A moment hierarchy for Cr₁₂ as a ring of 3 linked cubanes

All 12 sites are Cr³⁺ (s = 3/2). H = Σ J Sᵢ·Sⱼ over 21 bonds (model values, cm⁻¹):
J = 20 on 1–4, 1–12, 4–5, 5–8, 8–9, 9–12
J = 10 on 1–2, 1–3, 2–3, 2–4, 3–4, 5–6, 5–7, 6–7, 6–8, 7–8, 9–10, 9–11, 10–11, 10–12, 11–12
It has 1.7×10⁷ states and 48 site symmetries. Enclose its ground-state energy E₀.

Bounds are rounded outwards (lower ones down, upper ones up). Gaps and percentages come from the printed bounds.

Luttinger–Tisza. As a matrix, J + diag(μ) ⪰ 0 for μ = 40 on {1,4,5,8,9,12} and 10 on {2,3,6,7,10,11}. Then H + ½Σ μSᵢ² is a sum of squares, and E₀ ≥ −½Σ μ s(s+1) = −½(6×40×3.75 + 6×10×3.75) ≥ −562.50. With s² instead, unentangled states have ⟨H⟩ ≥ −337.50.

Or split H into solvable pieces and their symmetry images, and add up the minima. S(A) sums the spins on the sites A:
  5 S(1,2,3,4)² ≥ 0; likewise S(5,6,7,8)² and S(9,10,11,12)²
  5 S₁·S(4,12) ≥ −5×(3/2)×(3 + 1) = −30; likewise S₄·S(1,5), S₅·S(4,8), S₈·S(5,9), S₉·S(8,12) and S₁₂·S(1,9)
  10 S₁·S₁₂ ≥ −10×(3/2)×(3/2 + 1) = −37.5; likewise S₄·S₅ and S₈·S₉
Pairs in several pieces get their full J: 10 + 2×5 = 20 on 1–4, 1–12 (and pairs equivalent by symmetry). Subtract the squares' s(s+1) terms, 60×3.75 = 225. So E₀ ≥ −6×30 − 3×37.5 − 225 = −517.5. Luttinger–Tisza's optimum would make 5 S₁·S(4,12) ≈ −37.5, below its minimum.

From above, couple spins of sizes a and b to c (a ⊗ b → c), step by step. In a coupled state Sᵢ acts as gᵢS(A) (projection theorem), with g = 1 at first. Joining A to B adds the energy K times the product S(A)·S(B), where K = Σ J gᵢgⱼ over the bonds between them:
  Align S(4,12) to 3: g = 1/2.
  Align S(5,9) to 3: g = 1/2.
  S(5,9) with S₈, 3 ⊗ 3/2 → 3/2: product (3.75 − 12 − 3.75)/2 = −6, K = 2×20×(1/2) = 20, energy −120; g scales by (12 − 6)/3.75 = 8/5 and −3/5.
  S₁ with S(5,8,9), 3/2 ⊗ 3/2 → 3: product (12 − 3.75 − 3.75)/2 = 2.25, K = 0, energy 0; g scales by 1/2 and 1/2.
  S₁₀ with S₁₁, 3/2 ⊗ 3/2 → 0: product (0 − 3.75 − 3.75)/2 = −3.75, K = 10, energy −37.5.
  S₆ with S₇, 3/2 ⊗ 3/2 → 0: product (0 − 3.75 − 3.75)/2 = −3.75, K = 10, energy −37.5.
  S(1,5,8,9) with S(4,12), 3 ⊗ 3 → 0: product (0 − 12 − 12)/2 = −12, K = 2×20×(1/2)×(1/2) + 2×20×(2/5)×(1/2) = 18, energy −216.
  S₂ with S₃, 3/2 ⊗ 3/2 → 0: product (0 − 3.75 − 3.75)/2 = −3.75, K = 10, energy −37.5.
So E₀ ≤ −120 − 3×37.5 − 216 = −448.5, with S = 0.

Matrix-product states of spin 0 keeping 10, 30 and 44 multiplets (0.9 s) certify E₀ ≤ −458.41, −460.348 and −460.356. From below, minimize ⟨H⟩ over moments that obey ⟨O†O⟩ ≥ 0 for O in a growing span of operators, and two commutator conditions that any ground state meets. Quadratics are Sᵢ·Sⱼ, Sᵢ×Sⱼ and the symmetric traceless tensors SᵢᵃSⱼᵇ (also with i = j). Gaps are relative to the best trial energy, −460.356:
  the identity and the 12 spins, which is Luttinger–Tisza with the best μ (9 moments, <0.1 s): E₀ ≥ −562.50, gap 22%
  + quadratics on the 21 bonds (84 moments, <0.1 s): E₀ ≥ −464.40, gap 0.88%
  + quadratics on 39 pairs within distance 2 (152 moments, 0.1 s): E₀ ≥ −462.16, gap 0.39%
  + quadratics on all 66 pairs (176 moments, 0.2 s): E₀ ≥ −461.69, gap 0.29%
  + ⟨[H, Sᵢ·Sⱼ×Sₖ]⟩ = 0 (176 moments, 0.2 s): no gain at this precision
  + ⟨[O†, [H, O]]⟩ ≥ 0 (176 moments, 0.6 s): E₀ ≥ −460.99, gap 0.14%
  + Sᵢ(Sⱼ·Sₖ) and Sᵢ·Sⱼ×Sₖ on connected sites (658 moments, 1 s): E₀ ≥ −460.444, gap 0.019%
So −38.3704 ≤ E₀/12 ≤ −38.3630. Entanglement gains at least −337.5 + 460.356 = 122.856 cm⁻¹, and the enclosure's width, 0.088, is 0.072% of that.

The quadratics gain 100.81 in reaching −461.69. That bound falls to −465.00 (3% of the gain lost) without Sᵢ·Sⱼ, falls to −517.92 (56% of the gain lost) without Sᵢ×Sⱼ and falls to −462.13 (under 1% of the gain lost) without the tensors.

Uncertified mean ⟨Sᵢ·Sⱼ⟩ in the last relaxation (trial state in brackets), for 51 of the 66 pairs:
  distance 1: 0.00 (0.00) on 12 pairs like 1–2, −2.90 (−2.90) on 3 pairs like 1–4, −2.90 (−2.90) on 3 pairs like 1–12, −3.75 (−3.75) on 3 pairs like 2–3
  distance 2: 2.03 (2.04) on 6 pairs like 1–5, 0.00 (0.00) on 12 pairs like 1–10
  distance 3: 0.00 (0.00) on 12 pairs like 1–6
The pieces' gap of 12% arises as the trial state's unrounded correlations give 5 S(1,2,3,4)² ≈ 8.5 against 0, 5 S₁·S(4,12) ≈ −29.0 against −30 and 10 S₁·S₁₂ ≈ −29.0 against −37.5.

With ⟨H⟩ at most the trial energy, quadratics and commutators certify that in any ground state ⟨Sᵢ·Sⱼ⟩, averaged over the 12 pairs like 1–2, is in [−0.02, 0.01], which leaves its sign open. Likewise S(S+1) ≤ 0.5, so the total spin is 0.